Frustrating spins 3/2 and 5/2 on an edge-capped square

Sites 1, 2, 3, 4 have spin s = 3/2; site 5 has spin s = 5/2. H = Σ J Sᵢ·Sⱼ over 6 bonds:
J = 2 on 1–4, 2–3
J = 1 on 1–5, 2–5
J = x on 1–2, 3–4
As x rises from 0, bound the first point x* at which the ground state's total spin changes.

Bounds are rounded outwards (lower ones down, upper ones up), and the intercepts and slopes of the states' lines are rounded up. Percentages come from the printed bounds.

Write H = A + xB. For x ≤ 0, Lieb–Mattis applies to the sublattices {1,2} and {3,4,5}, of spins 2×3/2 = 3 and 2×3/2 + 5/2 = 11/2, so S = 5/2. Let E be the lowest energy with S = 5/2, and F that of the other 8 sectors. Certified diagonalization (<0.1 s) gives, at x = 0:
S | multiplets | energy ≥ | slope ⟨B⟩ ≤
1/2 | 21 | −16.692 | −1.668
3/2 | 36 | −19.022 | −0.150
5/2 | 43 | −20.897 | 3.351
7/2 | 40 | −17.069 | 3.671
9/2 | 31 | −12.299 | 3.719
11/2 | 20 | −6.501 | 4.006
The 3 sectors left out have energy ≥ 0.210.

Split B into solvable pieces:
  S₁·S₂ ≥ −(3/2)×(3/2 + 1) = −3.75
  S₃·S₄ ≥ −(3/2)×(3/2 + 1) = −3.75
So B ≥ −3.75 − 3.75 = −7.5. By Weyl, F ≥ −19.022 − 7.5x while E's state at x = 0 gives E ≤ −20.896 + 3.351x, so x* ≥ 1.874/10.851 ≥ 0.172.

E and F are concave, so they lie above their chords and below their states' lines ⟨A⟩ + x⟨B⟩. The spin holds while one of E's lines is under F's chords, and has changed once one of F's lines is under E's chords. A coarse scan first finds the spin changed at x = 1, so start there.
x = 1: E ≥ −19.996 with line −17.147 − 2.847x, and F ≥ −20.552 (S = 3/2) with line −17.404 − 3.146x.
  −20.896 + 3.351x minus F's chord is −1.874 at 0 and 3.007 at 1, so x* ≥ 1×1.874/4.881 ≥ 0.38.
  −17.404 − 3.146x minus E's chord is 3.493 at 0 and −0.554 at 1, so x* ≤ 1×3.493/4.047 ≤ 0.87.
x = 0.5: E ≥ −19.613 with line −20.292 + 1.359x, and F ≥ −19.395 (S = 3/2) with line −18.664 − 1.461x.
  [0, 0.5] is safe: at worst, at 0.5, −19.612 < −19.395.
  −20.292 + 1.359x minus F's chord is −0.2175 at 0.5 and 1.619 at 1, so x* ≥ 0.5 + 0.5×0.2175/1.8365 ≥ 0.55.
  −17.404 − 3.146x minus E's chord is 0.636 at 0.5 and −0.554 at 1, so x* ≤ 0.5 + 0.5×0.636/1.19 ≤ 0.77.
x = 0.7: E ≥ −19.501 with line −19.282 − 0.31x, and F ≥ −19.755 (S = 3/2) with line −18.253 − 2.144x.
  −20.292 + 1.359x minus F's chord is −0.2175 at 0.5 and 0.4143 at 0.7, so x* ≥ 0.5 + 0.2×0.2175/0.6318 ≥ 0.568.
  −18.253 − 2.144x minus E's chord is 0.288 at 0.5 and −0.2528 at 0.7, so x* ≤ 0.5 + 0.2×0.288/0.5408 ≤ 0.607.
x = 0.59: E ≥ −19.521 with line −19.913 + 0.667x, and F ≥ −19.54 (S = 3/2) with line −18.499 − 1.763x.
  −19.913 + 0.667x minus F's chord is −0.1845 at 0.5 and 0.02053 at 0.59, so x* ≥ 0.5 + 0.09×0.1845/0.20503 ≥ 0.5809.
  −18.499 − 1.763x minus E's chord is 0.2325 at 0.5 and −0.01817 at 0.59, so x* ≤ 0.5 + 0.09×0.2325/0.25067 ≤ 0.5835.
x = 0.582: E ≥ −19.5263 with line −19.9524 + 0.7322x, and F ≥ −19.5258 (S = 3/2) with line −18.5155 − 1.7357x.
  [0.5, 0.582] is safe: at worst, at 0.582, −19.5262 < −19.5258.
  −19.9524 + 0.7322x minus F's chord is −0.0004596 at 0.582 and 0.019598 at 0.59, so x* ≥ 0.582 + 0.008×0.0004596/0.0200576 ≥ 0.5821.
  −18.5155 − 1.7357x minus E's chord is 0.0006226 at 0.582 and −0.018563 at 0.59, so x* ≤ 0.582 + 0.008×0.0006226/0.0191856 ≤ 0.5823.

So 0.5821 ≤ x* ≤ 0.5823. The width is 0.034% of the lower end, and Weyl's bound reached 30% of that end. To first order in x, S = 3/2 would cross at (−19.022 + 20.897)/(3.351 + 0.15) ≈ 0.536. Classical spins start to cant near 0.333. Further diagonalization finds a ground state with S = 3/2 at x = 0.584, 1, 1.5 and 2; S = 5/2 at x = 3, 5 and 10.